Rydberg blockade on a 22-site patch of the maple-leaf lattice, at detuning Δ = 6

22 atoms sit on a triangular grid of spacing 1 (dots are empty):
   .   1   .   2   3
 .   4   5   6   7
   .   8   9  10   .
 .  11   .  12  13
  14  15  16  17   .
18  19   .  20   .
  21   .   .   .   .
22   .   .   .   .
A radius of 1.9 blockades 67 pairs. No such pair may be doubly excited. In units of half the Rabi frequency, H = −Σ σˣᵢ − Δk on the allowed configurations, where k counts excited atoms and Δ = 6. Bound the lowest energy E₀.

Bounds, including those on Hψ/ψ, ⟨k⟩ and the cliques' levels, are rounded outwards (lower ones down, upper ones up) unless marked ≈. Widths come from the printed bounds.

Keeping the blockade only inside the cliques {1,4,5,8}, {2,3,6}, {7,9,10,13}, {11,14,15,19}, {12,16,17,20}, {18,21,22} enlarges the space, which can only lower the energy. Each clique is then a superatom whose drive grows as √size, with lowest level −(6 + √(36 + 4×4))/2 > −6.606 and −(6 + √(36 + 4×3))/2 > −6.465, so E₀ ≥ −4×6.606 − 2×6.465 = −39.354.

Off-diagonal elements are ≤ 0, so E₀ ≥ min Hψ/ψ for any ψ > 0 (Barta). The N(k) configurations with k excitations leave at most F(k) atoms free to be excited. Take ψ = 1.65ᵏ. Then Hψ/ψ (last column) is lowest for an excited set that leaves the most free:
k | N | such a set | its free atoms | F | −k/1.65 − 6k − 1.65F ≥
0 | 1 | {} | {1…22} | 22 | −36.3
1 | 22 | {22} | {1…17,19,20} | 19 | −37.96
2 | 164 | {3,22} | {1,4,5,8…17,19,20} | 15 | −37.97
3 | 518 | {1,3,22} | {9…17,19,20} | 11 | −37.97
4 | 704 | {1,3,14,22} | {9,10,12,13,16,17,20} | 7 | −37.98
5 | 355 | {3,13,14,20,22} | {1,4,5,8} | 4 | −39.64
6 | 49 | {1,2,9,14,17,22} | {} | 0 | −39.64
So this ψ gives E₀ ≥ −39.64. From above, ψ = 6.8ᵏ weights the rows by N×46.24ᵏ, mostly k = 5 (13.5%) and k = 6 (85.9%). The unrounded weights give ⟨k⟩ ≥ 5.8535, so E₀ ≤ −(6 + 2/6.8)⟨k⟩ ≤ −36.84.

Now let ψ be any function of k. Barta gives E₀ ≥ −39.5 if every ratio r(k) = ψ(k+1)/ψ(k) has F(k)r(k) ≤ 39.5 − 6k − k/r(k−1). Rounding each down:
  r(0) = 39.5/22 → 1.795
  r(1) = (39.5 − 6 − 1/1.795)/19 → 1.733
  r(2) = (39.5 − 12 − 2/1.733)/15 → 1.756
  r(3) = (39.5 − 18 − 3/1.756)/11 → 1.799
  r(4) = (39.5 − 24 − 4/1.799)/7 → 1.896
  r(5) = (39.5 − 30 − 5/1.896)/4 → 1.715
and finally 39.5 − 36 − 6/1.715 ≈ 0.0015 ≥ 0. This is a tridiagonal eigenproblem with squared off-diagonals (k+1)F(k) = 22, 38, 45, 44, 35, 24. Rayleigh's upper bound replaces F(k) by its mean (k+1)N(k+1)/N(k), giving 22, 2²×164/22 ≈ 29.8, 3²×518/164 ≈ 28.4, 4²×704/518 ≈ 21.7, 5²×355/704 ≈ 12.6, 6²×49/355 ≈ 4.97.

Barta's and Rayleigh's bounds, each optimized separately, with parameters counted after symmetry and widths relative to the 1.8143 that driving provably gains below −36:
  ψ(k), from the two tridiagonal eigenvalues (6 parameters): [−39.4979, −36.8602], 145%
  a factor per excited atom (22 parameters, 0.2 s): [−39.0614, −37.7487], 72%
  × a function of k (27 parameters, 0.2 s): [−38.8138, −37.7490], 59%
  × a factor per free atom (47 parameters, 2 s): [−37.9289, −37.8078], 6.7%
  eigenvector (all 1813 configurations): [−37.8144, −37.8143]

With 47 parameters, the ψ found by minimizing ⟨H⟩ has min Hψ/ψ ≈ −50.48, while Barta's best ψ has ⟨H⟩ ≈ −37.75.

Eigenvectors also give E₀ ≥ −36.3856 at Δ = 5.75 and −39.2482 at 6.25. By concavity in Δ, the ground state's ⟨k⟩ lies between 4(37.8143 − 36.3856) = 5.7148 and 4(39.2482 − 37.8143) = 5.7356. So a measurement finds one of the 49 maximum independent sets with probability ≥ ⟨k⟩ − 5 ≥ 0.7148 (numerically 0.75).